CH₃ torsion in methylglyoxal: the A–E splitting

The CH₃ group of methylglyoxal (SMILES CC(=O)C=O), with the dihedral O–C–C–O near 180°, turns about its C–C bond. In cm⁻¹, on 2π-periodic functions,

H = −5.36 d²/dφ² + V, V = 273(1 − cos 3φ)/2 − 3(1 − cos 6φ)/2.

V was fitted to MP2/def2-TZVP energies along a relaxed scan, and F = 5.36 comes from the reduced moment of inertia; the rounded numbers define H.

H mixes the waves exp(imφ) only within a class of m modulo 3. Let E_A and E_E be the lowest levels for m ≡ 0 and m ≡ 1, and bound δ = E_E − E_A. All claims are about this model, not about experiment.

Bounds, including derived ones, are rounded outwards (lower ones down, upper ones up). Widths, ratios and the difference of two Ritz values come from the printed numbers.

With c = cos 3φ, V = 133.5 − 136.5c + 3c² ≥ 0. The positive function exp(bc) has local energy Hψ/ψ = V + 48.24(bc − b²(1 − c²)). At b = 1.04 that is 81.32362 − 86.3304c + 55.17638c², least at c = 0.782, so by Barta's inequality both levels are at least 47.55.

In plane waves the diagonal is 5.36m² + 135, and m is coupled to m ± 3 by −68.25 and to m ± 6 by 0.75. For E_E keep the 3 waves m = −2, 1, 4, whose diagonal entries are 156.44, 140.36, 220.76. The lowest eigenvector of this block is about (0.552, 0.767, 0.327), and gives E_E ≤ 62.1.

Since V ≥ 0 and E_E ≤ 62.1, on the omitted waves H − E_E is at least the diagonal matrix 5.36m² − 62.1, which is 71.9 at m = −5, 200.54 at m = 7, 280.94 at m = −8 and 473.9 at m = 10, and larger beyond. Eliminating them (a Schur complement) therefore takes at most Σₘ H_am H_mb/(5.36m² − 62.1) from the block, as a matrix in a and b. The corners lose 68.25²/71.9 + 0.75²/280.94 = 64.787 at m = −2 and 68.25²/200.54 + 0.75²/473.9 = 23.229 at m = 4; the off-diagonal entries beside them lose −0.712 and −0.255, and the diagonal loses 0.0106 at m = 1. With 33.8 subtracted from its diagonal, the lowered block has the positive pivots 57.85, 27.70, 1.1. So E_E ≥ 33.8.

Keeping more waves of least |m| in each class gives:

waves | E_A | E_E | δ | width/final δ | time
1 | ≤ 135.0 | ≤ 140.4 | no bound | – | 1 ms
3 | [45.7, 60.0] | [33.8, 62.1] | [−27, 17] | 760 | 7 ms
5 | [53.14, 53.43] | [53.08, 53.69] | [−0.35, 0.55] | 16 | 20 ms
7 | [53.2209, 53.2232] | [53.2779, 53.2846] | [0.0547, 0.0637] | 0.16 | 30 ms
9 | [53.2212703, 53.2212771] | [53.279139, 53.279166] | [0.057861, 0.057896] | 0.00060 | 50 ms
11 | [53.22127107, 53.22127109] | [53.27914248, 53.27914253] | [0.05787139, 0.05787146] | 1.2×10⁻⁶ | 70 ms

With 1 wave the omitted floor, 48.24 at |m| = 3, is not above the rounded upper bound 135, so E_A has no Schur bound. Barta's bound misses E_A by 5.7, or 98 times δ, and the Schur bound overtakes it with 5 waves. The two levels' brackets separate with 7 waves. The difference of two Ritz values is no bound: with 5 waves it is 0.26. For methylglyoxal the splitting is 1.7349 to 1.7350 GHz, 0.0108 of the free rotor's value 5.36 cm⁻¹.

Changing one thing at a time:

change | waves | E_A | δ | lower end/0.05787139
CD₃ (F = 2.76) | 13 | [38.833, 38.834] | [0.001226, 0.001227] | 0.0212
CT₃ (F = 1.89) | 15 | [32.350, 32.351] | [7.259×10⁻⁵, 7.260×10⁻⁵] | 0.00125
cos 6φ term dropped | 11 | [54.134, 54.135] | [0.0562516, 0.0562519] | 0.972
coefficient 273 lowered to 230 | 9 | [48.399, 48.400] | [0.1098, 0.1099] | 1.90
coefficient 273 raised to 310 | 11 | [57.054, 57.055] | [0.03435, 0.03436] | 0.594

Without the term in cos 6φ H is Mathieu's operator with q = 273/48.24 ≈ 5.65920. The deep-well formula 289.44·√(2/π)·q^(3/4)·exp(−4√q) gives 0.06244, which is 1.11 times the certified 0.0562516.

Gaps and ratios use the printed bounds unless stated. Intermediate decimals and uncertified values are each rounded from full precision. The final splitting is the row with 11 waves.